Ground-state bootstrap of a Fermi–Pasta–Ulam–Tsingou chain with fixed ends

On the whole of ℝ², with ħ = 1, H = 0.25p_x² + 0.5p_y² + V and
  V = [x² + (y − x)² + y²] + 0.5[x⁴ + (y − x)⁴ + y⁴] − 0.5(x² + y²).
Bound the ground energy E₀ on both sides.

Bounds, including derived ones, are rounded outwards (lower ones down, upper ones up). Widths, growth factors and percentages come from the printed numbers, and keep two significant digits.

Expanded, V = x⁴ − 2x³y + 3x²y² − 2xy³ + y⁴ + 1.5x² − 2xy + 1.5y². The ground state is invariant under (x, y) → (−x, −y). The partial derivatives of V are
  V_x = 4x³ − 6x²y + 6xy² − 2y³ + 3x − 2y
  V_y = −2x³ + 6x²y − 6xy² + 4y³ − 2x + 3y
Stationarity, ⟨[H, O]⟩ = 0, gives
  O = xp_x: ⟨p_x²⟩ = 8⟨x⁴⟩ − 12⟨x³y⟩ + 12⟨x²y²⟩ − 4⟨xy³⟩ + 6⟨x²⟩ − 4⟨xy⟩
  O = yp_y: ⟨p_y²⟩ = −2⟨x³y⟩ + 6⟨x²y²⟩ − 6⟨xy³⟩ + 4⟨y⁴⟩ − 2⟨xy⟩ + 3⟨y²⟩
  O = 2xp_y − yp_x: −4⟨x⁴⟩ + 8⟨x³y⟩ − 6⟨x²y²⟩ + 2⟨xy³⟩ + 2⟨y⁴⟩ − 4⟨x²⟩ + 3⟨xy⟩ + 2⟨y²⟩ = 0
So E₀ = ⟨ε⟩, with ε = 3x⁴ − 6x³y + 9x²y² − 6xy³ + 3y⁴ + 3x² − 4xy + 3y².

Every state has ⟨O†O⟩ ≥ 0, and the ground state also has ⟨O†[H, O]⟩ ≥ 0, as O cannot lower its energy. For O = ∂_x + W, with a polynomial W, these are ⟨P⟩ ≥ 0 and ⟨N⟩ ≥ 0, where
  P = 2xV_x + W² − W_x, N = ½V_xx − 2WV_x + 0.25W_x² + 0.5W_y², and likewise in the other variables, with their own ⟨p²⟩ from above as the first term of P.

From below:
  O = ∂_x + 2.8x − 0.8y: P₁ = 8x⁴ − 12x³y + 12x²y² − 4xy³ + 13.84x² − 8.48xy + 0.64y² − 2.8
  O = ∂_y − 0.8x + 2.1y: P₂ = −2x³y + 6x²y² − 6xy³ + 4y⁴ + 0.64x² − 5.36xy + 7.41y² − 2.1
  ε − 0.25P₁ − 0.5P₂ = x⁴ − 2x³y + 3x²y² − 2xy³ + y⁴ − 0.78x² + 0.8xy − 0.865y² + 1.75
This equals 1.55 + vᵀGv, where the positive pivots of G's Gaussian elimination show that it is a sum of squares:
  v = (y², xy, x², 1), G = [1, −1, 0.9, −0.4325; −1, 1.2, −1, 0.4; 0.9, −1, 1, −0.39; −0.4325, 0.4, −0.39, 0.2], pivots ≈ 1.0, 0.20, 0.14, 0.0056
Hence E₀ ≥ 1.55.

Give weight 1 to x and y and weight 2 to each momentum. Both conditions, for all O up to a total weight, and stationarity, for products of two such O, form a semidefinite program in the moments. Its least and greatest ⟨H⟩ bound E₀, and its duals are checked exactly. The width between the bounds is relative to the zero-point energy, E₀ − min V ≈ 1.72.

constraints | free moments | lower | upper | width | seconds
⟨V⟩ with position moments only | 8 | −0.0001 | none | — | 0.01
weight 2, without ⟨O†[H, O]⟩ ≥ 0 | 7 | 1.57 | none | — | 0.01
weight 2 (8 operators) | 7 | 1.57 | 1.91 | 0.20 | 0.02
weight 3 (16 operators) | 15 | 1.71460 | 1.7211 | 0.0038 | 0.04
weight 4 (30 operators) | 24 | 1.71510452 | 1.715133 | 1.7×10⁻⁵ | 0.2
weight 5 (50 operators) | 39 | 1.71510543 | 1.71510546 | 1.7×10⁻⁸ | 0.7

Trial states give E₀ ≤ 1.84 (Hartree product) and E₀ ≤ 1.71510544 (44 oscillator states a variable). The bootstrap's upper bound passes the first at weight 3.

With constraints left out at weight 3, each bound's distance from the opposite end of the best interval, [1.71510543, 1.71510544], grows by the factor in brackets:

restriction | lower | upper
no O above weight 2 mixes variables | 1.7076 (×15) | 1.748 (×5.5)
⟨O†[H, O]⟩ ≥ 0 only to weight 2, stationarity kept | 1.57 (×290) | 1.91 (×33)
⟨O†O⟩ only to weight 2 | 1.57 (×290) | 1.90 (×31)
no O of weight 3 acts on x | 1.676 (×77) | 1.771 (×9.3)
no O of weight 3 acts on y | 1.626 (×180) | 1.804 (×15)

The same constraints bound other means. The further columns are uncertified.

mean of | certified at weight 3 | a loose optimum at weight 2, without ⟨O†[H, O]⟩ ≥ 0 | Hartree product state
x² | [0.1813, 0.1834] | 0.2008 | 0.15
y² | [0.2390, 0.2416] | 0.27 | 0.20
xy | [0.0703, 0.0723] | 0.078 | 0 within 10⁻⁴
x⁴ | [0.0957, 0.0990] | 0.06942 | 0.061
p_x² | [1.5529, 1.5612] | 1.40 | 1.72

The loose optimum has ⟨x⁴⟩/⟨x²⟩² = 1.72, while the true ratio is in [2.84, 3.02]. The variance of y is at least 0.239, so the dipole sum rule makes its polarizability at least 4 × 0.239² ≥ 0.228. A Gaussian with variances 0.15 and 0.2 gives E₀ ≤ 1.845, above the best upper bound by 7.6% of the zero-point energy.